Li²⁺ in a 120° wedge of a ball: Temple and Lehmann bounds

In atomic units, H = −½∇² − 3/r acts in the 3D continuum region r < 3, 0 < φ < 2π/3, with ψ = 0 at r = 3 and ψ = 0 on the flat part of the boundary. The wave function is regular at r = 0. Enclose E, the lowest level with the angular factor (sin θ)^(3/2) sin(3φ/2). Levels are counted within that sector.

Bounds, including intermediate ones, are rounded outwards (lower ones down, upper ones up). Gaps and percentages come from the printed numbers.

If E < ρ ≤ E₂, the second level, then (H − E)(H − ρ) ≥ 0. That gives Temple's E ≥ ⟨H⟩ − variance/(ρ − ⟨H⟩) whenever ⟨H⟩ < ρ. Removing the wall at r = 3 lowers every level, to the Coulomb level n = 3/2 + 2 = 7/2, so E₂ ≥ −3²/(2·3.5²) ≥ −0.3674. A share 0.43 of the kinetic energy holds −3/r above its level n = 5/2, −0.72/0.43. The other 0.57 sees the empty cavity, whose second level exceeds 3.936, so E₂ ≥ 0.57·3.936 − 0.72/0.43 ≥ 0.5691. The tangent 3/r ≤ (3/2)/r² + 3/2 turns the empty cavity's Bessel order 2 into 1. That function's second positive zero exceeds 7.015, so E₂ ≥ 7.015²/18 − 3/2 ≥ 1.233. Rounding down, take ρ = 1.2.

The angular factor is an eigenfunction of the angular Laplacian with eigenvalue −15/4. Put r = 3x and write the radial function as r^(3/2) f(x). On 0 < x < 1,
  Hf = [−x f″ − 5f′ − 18f]/(18x).
The measure is x⁵ dx, and f needs f(1) = 0. The first three basis functions are
  f₁ = 1 − x,  Hf₁ = −(13/18)/x + 1
  f₂ = x − x²,  Hf₂ = −(5/18)/x − 1/3 + x
  f₃ = x² − x³,  Hf₃ = −2/3 + (1/6)x + x²
i, j | ⟨fᵢ, fⱼ⟩ | ⟨fᵢ, Hfⱼ⟩ | ⟨Hfᵢ, Hfⱼ⟩
1, 1 | 1/168 | −1/3780 | 53/6480
1, 2 | 1/252 | 1/1512 | 439/45360
2, 2 | 1/360 | 1/756 | 109/9072
1, 3 | 1/360 | 1/1008 | 61/5670
2, 3 | 1/495 | 23/15120 | 125/9072
3, 3 | 1/660 | 1/594 | 163/10080

Alone, f₁ has ⟨H⟩ = −2/45 ≈ −0.04 and variance 1.372. Subtracting 1.372/1.24 ≈ 1.11 gives E ≥ −1.15.
The 2×2 secular equation 5ε² − 12ε − 5 = 0 has roots −0.36204 and 2.7621 (rounded up), so E ≤ −0.36204. Lehmann's vector, which maximizes the Temple bound, is near
  f = 4f₁ − 3f₂ = 4 − 7x + 3x²,
  Hf = −(37/18)/x + 5 − 3x,
with ⟨H⟩ = −62/189 ≈ −0.328 and variance 0.1613. Subtracting 0.1613/1.528 ≈ 0.106 gives E ≥ −0.434.
The 3×3 secular equation 378ε³ − 3402ε² + 3531ε + 1991 = 0 has roots −0.40156, 1.7040 and 7.6976 (rounded up), so E ≤ −0.40156. Lehmann's vector is near
  f = 7f₁ − 10f₂ + 4f₃ = 7 − 17x + 14x² − 4x³,
  Hf = −(41/18)/x + 23/3 − (28/3)x + 4x²,
with ⟨H⟩ = −346/889 ≈ −0.3892 and variance 0.04306. Subtracting 0.04306/1.589 ≈ 0.0271 gives E ≥ −0.4163.

More polynomials close the gap, which is given relative to Δ = E₂ − E ≈ 2.08:
functions | Ritz upper | Temple with Ritz's vector | Lehmann lower | gap/Δ | seconds
1 | 0.0 | −1.2 | −1.2 | 0.58 | 0.003
2 | −0.362 | −0.577 | −0.434 | 0.035 | 0.002
3 | −0.401 | −0.435 | −0.416 | 0.0072 | 0.003
4 | −0.4044 | −0.4067 | −0.4056 | 5.8e-4 | 0.004
6 | −0.40456202 | −0.40456384 | −0.40456289 | 4.2e-7 | 0.006
8 | −0.40456206477 | −0.40456206509 | −0.40456206491 | 6.7e-11 | 0.009

The lower bound that each floor gives, with three functions (the last is min Hψ/ψ for a polynomial with one node):
floor | ρ | Lehmann
free atom | −0.3674 | −1.2262
shared kinetic energy | 0.5691 | −0.4271
inverse-square tangent | 1.233 | −0.4149
local energy | 1.67 | −0.4073
At ρ = 1.2, raising the lower bound from −0.416 to −0.40456206491 closes 76% of the 3-function gap.

Local-energy bounds on the same level with ∂ψ/∂r = −σψ at r = 3:
σ | lower | upper
0 | −0.9343 | −0.9342
0.3 | −0.8208 | −0.8207
3 | −0.5257 | −0.5256
∞ (ψ = 0) | −0.4046 | −0.4045